An entropy bound for a polygonal well

(a) A particle in the plane has H = −∇² + N (ħ²/2m = 1), where N = max[|3y − 3x|, |−3x − y|, |−x − 3y|]. Enclose its lowest energy E₀.
(b) As in (a), with N = max[|3y − 3x|, |−4x − y|, |−x − 3y|].

Bounds are rounded outwards (lower ones down, upper ones up). Percentage gaps come from the rounded numbers as printed.

(a) Cut the polygon N ≤ 1 into triangles from the origin, which come in opposite pairs. Half of the polygon's sides are
  3y − 3x = 1 from (0, 1/3) to (−1/3, 0): area 1/18, |∇N|² = 18
  −3x − y = 1 from (−1/3, 0) to (−1/4, −1/4): area 1/24, |∇N|² = 10
  −x − 3y = 1 from (−1/4, −1/4) to (0, −1/3): area 1/24, |∇N|² = 10
So its area is A = 2(1/18 + 1/24 + 1/24) = 5/18, and |∇N|² has the mean μ = 2(1 + 5/12 + 5/12)/(5/18) = 66/5.

The logarithmic Sobolev inequality and Gibbs's principle give βE₀ ≥ 2 + ln(πβ/Z) for every β > 0, where Z = ∫exp(−βN) = 2A/β². The best β makes the right side 3. The logarithmic Sobolev bound is E₀ ≥ 3(π/(2eA))^(1/3) = 3(9π/(5e))^(1/3) > 3.829.

The state exp(−aN²/2) has the energy μa + √(π/(4a)). The best width of the trial state gives E₀ ≤ 3(πμ/16)^(1/3) = 3(33π/40)^(1/3) < 4.121.

So 3.829 ≤ E₀ ≤ 4.121, a gap of 7.1% of the upper bound. A grid gives about 3.94 (uncertified).

(b) Half of the polygon's sides are
  3y − 3x = 1 from (0, 1/3) to (−4/15, 1/15): area 2/45, |∇N|² = 18
  −4x − y = 1 from (−4/15, 1/15) to (−2/11, −3/11): area 7/165, |∇N|² = 17
  −x − 3y = 1 from (−2/11, −3/11) to (0, −1/3): area 1/33, |∇N|² = 10
So its area is A = 2(2/45 + 7/165 + 1/33) = 116/495, and |∇N|² has the mean μ = 2(4/5 + 119/165 + 10/33)/(116/495) = 903/58.

The logarithmic Sobolev bound is E₀ ≥ 3(π/(2eA))^(1/3) = 3(495π/(232e))^(1/3) > 4.05.

The best width of the trial state gives E₀ ≤ 3(πμ/16)^(1/3) = 3(903π/928)^(1/3) < 4.36.

So 4.05 ≤ E₀ ≤ 4.36, a gap of 7.1% of the upper bound. A grid gives about 4.16 (uncertified).